Low levels of the Deutsch potential, bounded by tangent power laws

In the continuum in three dimensions, H = −½∇² + V(r) in atomic units, with V(r) = −(1 − e^(−0.25r))/r. A level (n,ℓ) has n radial nodes and angular momentum ℓ. Bound (0,0), (0,1), (1,1), (0,3), (2,0), (1,2), (2,1), (1,3) and (3,0), with errors relative to each level's binding energy.

Bounds are rounded outwards (lower ones down, upper ones up). Errors and gaps come from the printed numbers.

Here V′ = 1/r² − 0.25(4 + r)e^(−0.25r)/r² is positive, and V″ = 0.0625(32 + 8r + r²)e^(−0.25r)/r³ − 2/r³. If V is a convex function of h(r), each tangent c + a h lies below V and bounds every level from below, by min–max. Concavity gives upper bounds. Any contact radius t is valid. The tables round the best t, and give the tangent's a and c, the level in the potential a h, and the bound that results. Errors are measured from the middle of the node count's intervals, in the last table.

For h = −1/r, rV″ + 2V′ = 0.0625e^(−0.25r) is positive, so V is convex in h. Then a = 1 − 0.25(4 + t)e^(−0.25t) and c = −0.25e^(−0.25t). The Coulomb levels give E ≥ c − 0.5a²/N², with N = n + ℓ + 1. This is best where t³V′ = t − 0.25t(4 + t)e^(−0.25t) equals N².
level | N | t | a | c | level of a h | lower | error
(0,0) | 1 | 3.9 | 0.2550 | −0.0943 | −0.0325 | −0.127 | 15%
(0,1) | 2 | 7.3 | 0.5446 | −0.04030 | −0.03707 | −0.0774 | 10%
(1,1) | 3 | 11.5 | 0.7814 | −0.01410 | −0.03392 | −0.0481 | 24%
(0,3) | 4 | 17.2 | 0.92809 | −0.003392 | −0.026917 | −0.03031 | 3.2%
(2,0) | 3 | 11.5 | 0.7814 | −0.01410 | −0.03392 | −0.0481 | 50%
(1,2) | 4 | 17.2 | 0.9281 | −0.00339 | −0.02692 | −0.0304 | 13%
(2,1) | 4 | 17.2 | 0.9281 | −0.00339 | −0.02692 | −0.0304 | 27%
(1,3) | 5 | 25 | 0.98600 | −0.000483 | −0.019444 | −0.01993 | 5.0%
(3,0) | 4 | 17.2 | 0.9281 | −0.00339 | −0.02692 | −0.0304 | 47%

For h = r², rV″ − V′ = (3/r² + 0.75/r + 0.0625)e^(−0.25r) − 3/r² is negative, so V is concave in h. Then a = 0.5/t³ − 0.125(4 + t)e^(−0.25t)/t³ and c = (1.5/t + 0.125)e^(−0.25t) − 1.5/t. The oscillator gives E ≤ c + M√(0.5a), with M = 4n + 2ℓ + 3. This is best where t³V′ = t − 0.25t(4 + t)e^(−0.25t) equals 0.25M².
level | M | t | a | c | level of a h | upper | error
(0,0) | 3 | 5.6 | 0.001162 | −0.1710 | 0.0723 | −0.098 | 11%
(0,1) | 5 | 9.3 | 0.0004195 | −0.13330 | 0.07241 | −0.0608 | 13%
(1,1) | 9 | 21 | 0.00005222 | −0.07040 | 0.04599 | −0.0244 | 37%
(0,3) | 9 | 21 | 0.00005222 | −0.07040 | 0.04599 | −0.0244 | 17%
(2,0) | 11 | 30 | 0.00001843 | −0.04990 | 0.03339 | −0.0165 | 49%
(1,2) | 11 | 30 | 0.00001843 | −0.04990 | 0.03339 | −0.0165 | 39%
(2,1) | 13 | 42 | 6.747×10⁻⁶ | −0.03571 | 0.02388 | −0.0118 | 51%
(1,3) | 13 | 42 | 6.747×10⁻⁶ | −0.03571 | 0.02388 | −0.0118 | 38%
(3,0) | 15 | 56 | 2.847×10⁻⁶ | −0.02679 | 0.01790 | −0.0088 | 57%

For h = r, V″ = 0.0625(32 + 8r + r²)e^(−0.25r)/r³ − 2/r³ is negative, so V is concave in h. Then a = 1/t² − 0.25(4 + t)e^(−0.25t)/t² and c = (2/t + 0.25)e^(−0.25t) − 2/t. By scaling, E ≤ c + 0.5ε(2a)^(2/3), where ε is a node-count bound for −∇² + r.
level | ε | t | a | c | level of a h | upper | error
(0,0) | 2.3382 | 5.1 | 0.014006 | −0.21272 | 0.10783 | −0.1048 | 5.2%
(0,1) | 3.3613 | 8.8 | 0.0083346 | −0.17439 | 0.10967 | −0.0647 | 7.9%
(1,1) | 4.8845 | 18.3 | 0.0028145 | −0.10559 | 0.07728 | −0.0283 | 27%
(0,3) | 5.051 | 19.9 | 0.002420953 | −0.09808106 | 0.07228113 | −0.0257 | 13%
(2,0) | 5.5206 | 25 | 0.0015776 | −0.07936 | 0.05938 | −0.0199 | 38%
(1,2) | 5.6298 | 27 | 0.0013593 | −0.07369 | 0.05483 | −0.0188 | 30%
(2,1) | 6.2077 | 35 | 0.0008151 | −0.05709 | 0.04299 | −0.0141 | 41%
(1,3) | 6.3322 | 38 | 0.0006920 | −0.05261 | 0.03932 | −0.0132 | 30%
(3,0) | 6.7868 | 46 | 0.00047253 | −0.043475 | 0.032679 | −0.0107 | 48%

A validated node count gives the true levels. They are shown with the gap between the best bounds above, the uncertified mean radius, and the local power 1 + rV″/V′ there:
level | E between | envelope gap | ⟨r⟩ | power
(0,0) | −0.11053 and −0.11052 | 20% | 5.39 | 0.21
(0,1) | −0.07025 and −0.07024 | 18% | 9.09 | −0.20
(1,1) | −0.03870 and −0.03869 | 51% | 18.0 | −0.76
(0,3) | −0.029373 and −0.029372 | 16% | 19.9 | −0.82
(2,0) | −0.03214 and −0.03213 | 88% | 22.8 | −0.89
(1,2) | −0.02693 and −0.02692 | 43% | 24.8 | −0.92
(2,1) | −0.02394 and −0.02393 | 68% | 30.0 | −0.97
(1,3) | −0.018984 and −0.018983 | 35% | 33.7 | −0.98
(3,0) | −0.02062 and −0.02061 | 96% | 36.0 | −0.99

Of the eight steps between these levels in order of energy, the envelopes prove (0,0) < (0,1) and (0,1) < (1,1). Convexity in −1/r itself (Baumgartner–Grosse–Martin) puts (2,0) above (1,1), (1,2) above (0,3), (2,1) above (1,2) and (3,0) above (2,1), in fact by 0.0066, 0.0024, 0.0030 and 0.0033. Concavity in r² puts (1,1) below (0,3), (2,0) below (1,2) and (2,1) below (1,3), in fact by 0.0093, 0.0052 and 0.0050.